Quantum bond vibrations in a C₂₂H₁₆ skeleton with one four-membered ring and three six-membered rings

In a Su–Schrieffer–Heeger model without Coulomb terms, 22 π electrons in all, each of spin ½, move on 22 carbon atoms, bonded along 1–2–3–4–5–6–7–8–9–10–11–12–9, 2–17–18–19–20–21–22–17, 5–16–15–14–7, 6–13–10. The one-electron matrix h has −t on each of the 25 bonds, and each t is the coordinate of its own untruncated oscillator, with the potential (t − 1)²/κ and the quantum ω. In units of an unstrained bond's hopping, κ = 0.4 and ω = 0.1. Enclose the ground energy E, counted from the free oscillators' zero-point energy.

Bounds are rounded outwards (lower ones down, upper ones up), and both terms of a bond's energy are rounded so as to lower it. The tables' gaps come from the printed numbers.

At t = 1, det(x + h) = (x − 1)(x + 1)(x²⁰ − 24x¹⁸ + 239x¹⁶ − 1286x¹⁴ + 4085x¹² − 7871x¹⁰ + 9107x⁸ − 6042x⁶ + 2089x⁴ − 316x² + 16). The occupied Hückel levels are −2.479, −2.229, −2.075, −1.708, −1.445, −1.268, −1.039, −1.000, −0.774, −0.435, −0.319, which before rounding give −29.540. A Lewis structure that doubles 1–2, 3–4, 5–16, 6–13, 7–8, 9–12, 10–11, 14–15, 17–22, 18–19, 20–21, at t = 1.4, gives E ≤ −11·2.4 = −26.4.

At any geometry the electrons' energy is at least −tr|X|, with X = h − μ, and tr|X| ≤ tr(A + XA⁻¹X)/2 for every matrix A > 0. That is quadratic in the t's, so H lies above a set of softened harmonic oscillators. For μ = 0 and a diagonal A, each atom adds −A/2. A bond gains −ct², with c the mean of 1/A on its two atoms, and its ground energy is −c/(1 − κc) + (ω/2)(√(1 − κc) − 1).
A = 1.9, as in McClelland's bound, gives E ≥ −22·0.95 − 25(0.6667 + 0.0056) = −37.7075. Better, take A = 1.3 on the one atom with one bond, 1.8 on the 14 atoms with two bonds and 2.2 on the seven atoms with three bonds:
one bond of type 1–3: c = 175/286, 1 − κc = 108/143, energy −0.8102 − 0.0066
eight bonds of type 2–2: c = 5/9, 1 − κc = 7/9, energy −0.7143 − 0.006
twelve bonds of type 2–3: c = 50/99, 1 − κc = 79/99, energy −0.633 − 0.0054
four bonds of type 3–3: c = 5/11, 1 − κc = 9/11, energy −0.5556 − 0.0048
So E ≥ −(1·1.3 + 14·1.8 + 7·2.2)/2 − 1·0.8168 − 8·0.7203 − 12·0.6384 − 4·0.5604 = −37.4316.

From above, relaxing the bonds to t = 1 + κp, with p the bond order, moves the levels to −3.02, −2.75, −2.53, −2.14, −1.78, −1.57, −1.32, −1.27, −0.99, −0.63, −0.54, at an elastic cost of 3.786. From the unrounded levels, that determinant gives E ≤ −33.292, and mixing in states with one phonon and one electron–hole pair gives E ≤ −33.343 (40 ms). The unrounded levels' HOMO–LUMO gap goes from 0.638 to 1.082. The tables give upper minus lower bound relative to the upper bound's gain over Hückel, here 3.803. The choice A = |X|, with μ at the Fermi level, makes the inequality exact at one geometry. At the relaxed one its diagonal is 1.14, 1.98, 1.58, 1.60, 1.93, 1.91, 1.96, 1.59, 1.84, 1.83, 1.48, 1.47, 1.60, 1.60, 1.68, 1.61, 1.95, 1.64, 1.69, 1.67, 1.69, 1.64. The first two rows are worked above, and each later bound is a separate certificate with a full matrix A.
A | E ≥ | gap
a number | −37.7075 | 115%
by number of bonds | −37.4316 | 108%
|X| with every t ≈ 1.24 | −33.881 | 14%
|X| at the relaxed geometry | −33.508 | 4.3%
optimized (50 ms) | −33.506 | 4.3%

At the relaxed geometry the comparison potential touches the true one and is convex, so for classical nuclei that geometry is the global minimum (to 10⁻⁶ in energy). The optimized A leaves frequencies of 0.65 to 0.91 times ω. Against the determinant it loses 0.214, 0.86% of that in the potential's minimum and 99.14% in zero-point energy, while the phonon admixture gains 0.051. Uncertified:
bonds | Hückel p | relaxed t | mean t in the lower bound
1–2 | 0.81 | 1.34 | 1.34
2–3 | 0.45 | 1.16 | 1.16
2–17 | 0.37 | 1.13 | 1.14
3–4 | 0.80 | 1.34 | 1.33
4–5 | 0.46 | 1.17 | 1.17
5–6 | 0.53 | 1.22 | 1.21
5–16 | 0.61 | 1.25 | 1.25
6–7 | 0.54 | 1.22 | 1.22
6–13 | 0.50 | 1.19 | 1.19
7–8 | 0.47 | 1.18 | 1.19
7–14 | 0.59 | 1.24 | 1.23
8–9 | 0.77 | 1.32 | 1.31
9–10 | 0.45 | 1.18 | 1.18
9–12 | 0.29 | 1.10 | 1.10
10–11 | 0.30 | 1.10 | 1.10
10–13 | 0.76 | 1.31 | 1.31
11–12 | 0.84 | 1.36 | 1.35
14–15 | 0.67 | 1.27 | 1.27
15–16, 19–20, 20–21 | 0.66 | 1.26 | 1.26
17–18, 17–22 | 0.62 | 1.25 | 1.25
18–19, 21–22 | 0.68 | 1.27 | 1.27

one change | range of relaxed t | E ≥, relaxed A | E ≥, optimized A | E ≤ | gap
ω = 0.03 | as above | −33.357 | −33.357 | −33.308 | 1.3%
ω = 0.3 | as above | −33.937 | −33.921 | −33.431 | 13%
ω = 0.5 | as above | −34.366 | −34.324 | −33.504 | 21%
ω = 1 | as above | −35.440 | −35.284 | −33.650 | 40%
κ = 0.1 | 1.03 to 1.09 | −30.535 | −30.534 | −30.486 | 5.1%
κ = 0.2 | 1.05 to 1.17 | −31.527 | −31.526 | −31.436 | 4.7%
κ = 0.3 | 1.08 to 1.26 | −32.517 | −32.516 | −32.388 | 4.5%
κ = 1.2 | 1.22 to 2.13 | −41.447 | −41.441 | −41.074 | 3.2%
κ = 1.5 | 1.26 to 2.42 | −44.439 | −44.433 | −44.009 | 2.9%